⁴⁹Cr in the s1/2–d3/2–f7/2 shell model with pairing and quadrupole forces, spin 3/2

⁴⁹Cr is modelled as ten protons and eleven neutrons outside an inert ²⁸Si core, in the finite basis of the orbits 1s1/2, 0d3/2 and 0f7/2 at ε = 0, 1.3 and 3.6 MeV. They interact only through isovector pairing of time-reversed states, with G = 0.6 MeV (so that a J = 0 pair in one orbit gains (j + ½)G), and the force −0.12 MeV·(r₁r₂/b²)² P₂(cos θ₁₂) between distinct nucleons, for oscillator orbitals of length b. Bound E, the lowest of the 2,798 levels with spin I = 3/2 and either parity.

After allowing for any numerical error, bounds are rounded outwards (lower ones down, upper ones up). Gaps come from the printed numbers, and each set of other percentages is rounded to sum to 100%, counting any unlisted rest.

Some diagonal elements of the interaction V, in MeV:
d3/2–d3/2, J = 0…3: −1.49, −0.06, 0.18, −0.06
d3/2–f7/2, J = 2…5: −0.27, 0.09, 0.23, −0.13 (T = 0) and −0.27, 0.09, 0.23, −0.13 (T = 1)
f7/2–f7/2, J = 0…7: −2.98, −0.47, −0.27, −0.03, 0.19, 0.30, 0.19, −0.27
Between J = 0 pairs in s1/2, d3/2, f7/2, V ≈ [−0.60, −1.19, −1.20; −1.19, −1.49, −1.70; −1.20, −1.70, −2.98].

Average over all determinants of protons (s1/2)² (d3/2)⁴ (f7/2)⁴, neutrons (s1/2)² (d3/2)⁴ (f7/2)⁵. Pair counts times means of the unrounded V, isospin 0 then 1, are 3·0 + 3·(−0.600) for s1/2–s1/2, 8·(−0.120) + 24·0.120 for s1/2–d3/2, 10·(−0.059) + 18·(−0.102) for d3/2–d3/2 and 11.25·(−0.064) + 24.75·(−0.003) for f7/2–f7/2, with a mean of 0 for the other 108 pairs. With Σε = 42.8, this centroid, taken without regard to spin, is 39.70.

H is the sum over 210 pairs of V + (ε₁ + ε₂)/20, whose lowest eigenvalues, with their (J, T), are at least −4.512 (0⁺, 1), −0.429 (1⁺, 0), −0.338 (0⁺, 1), −0.109 (1⁺, 0), −0.035 (3⁻, 0) and −0.035 (3⁻, 1). So E ≥ 210·(−4.512) ≥ −947.52. By Sasaki's bound one pair state holds at most (21 − 1)/2 = 10 pairs, so filling the multiplets gives E ≥ 30·(−4.512) + 30·(−0.429) + 30·(−0.338) + 30·(−0.109) + 70·(−0.035) + 20·(−0.035) ≥ −164.79.

Minimizing ⟨H⟩ over two-body density matrices that obey necessary conditions gives a lower bound. Coupled to good angular momentum, the matrix has 47 entries, with ⟨I²⟩ = 15/4 (which fixes the spin only on average) and ⟨T²⟩ ≥ 3/4. D, Q and G require ⟨O†O⟩ ≥ 0 for O = aa, a†a† and a†a, and T1 and T2 require ⟨O†O + OO†⟩ ≥ 0 for a†a†a† and a†a†a, in blocks labelled by the rank, parity and isospin of O. Where a row's optimum clearly violates a block not yet imposed, one is named.
conditions | blocks, largest size | E ≥ | gap | violated eigenvalue | time
D | 18, 4 | −600.11 | 8799% | G(1⁺, 0): −24 | 20 ms
DQ | 36, 4 | −20.44 | 736% | G(1⁺, 0): −1.1 | 30 ms
DG | 42, 5 | 21.75 | 150% | Q(5⁺, 0): −0.20 | 40 ms
DQG | 60, 5 | 26.57 | 83% | T2(3/2⁻, 1/2): −0.13 | 50 ms
+T1 | 93, 13 | 26.57 | 83% | T2(3/2⁻, 1/2): −0.13 | 90 ms
+T2 | 132, 38 | 28.50 | 56% | – | 0.5 s
From above, diagonalization in the better parity sector (15,384 states, 4 s) gives 32.51. So 28.50 ≤ E ≤ 32.51 MeV, with the lower bound from the +T2 row, whose own certificate isn't printed. Gaps to that upper bound are shares of 7.19 MeV, the trial state's gain below the centroid.

In the trial state, the DQG certificate's squares make up its gap of 5.94 MeV (G 73%, Q 27%). Of its 24 G blocks, these matter most. Listed, from unrounded values, are the lowest eigenvalue at the DQ optimum, the MeV lost if the block is dropped, its squares' value in the trial state, and the main transitions in its leading square.
block | eigenvalue | loss | value | transitions
(3⁺, 0) | −1.06 | 2.8 | 0.32 | 97% f7/2→f7/2
(5⁺, 0) | −0.51 | 2.3 | 0.12 | 100% f7/2→f7/2
(7⁺, 0) | −0.53 | 0.86 | 0.06 | 100% f7/2→f7/2
(1⁺, 0) | −1.06 | 0.84 | 0.76 | 39% d3/2→d3/2, 37% d3/2→s1/2, 17% s1/2→d3/2
(4⁻, 0) | −0.77 | 0.83 | 0.62 | 77% f7/2→s1/2, 11% f7/2→d3/2, 10% s1/2→f7/2
(3⁻, 0) | −0.77 | 0.75 | 0.53 | 65% f7/2→s1/2, 23% f7/2→d3/2, 7% s1/2→f7/2
(5⁻, 0) | −0.77 | 0.71 | 0.83 | 83% f7/2→d3/2, 17% d3/2→f7/2
(2⁻, 0) | −0.77 | 0.49 | 0.45 | 86% f7/2→d3/2, 14% d3/2→f7/2

The orbits' occupations (uncertified), and the number of pairs in the fullest J = 0 isotriplet:
optimum | s1/2 | d3/2 | f7/2 | pairs
DQ | 3.18 | 6.31 | 11.51 | 15.55
DQG | 3.79 | 7.14 | 10.08 | 4.44
+T1 | 3.79 | 7.14 | 10.08 | 4.44
+T2 | 3.81 | 7.31 | 9.88 | 4.25
diagonalization | 3.86 | 6.52 | 10.62 | 3.86

With ⟨H⟩ ≤ 32.51 added, the last rung proves that the lowest state has, on average, 2.37 to 4.00 nucleons in s1/2, 4.95 to 8.00 in d3/2 and 8.99 to 12.37 in f7/2.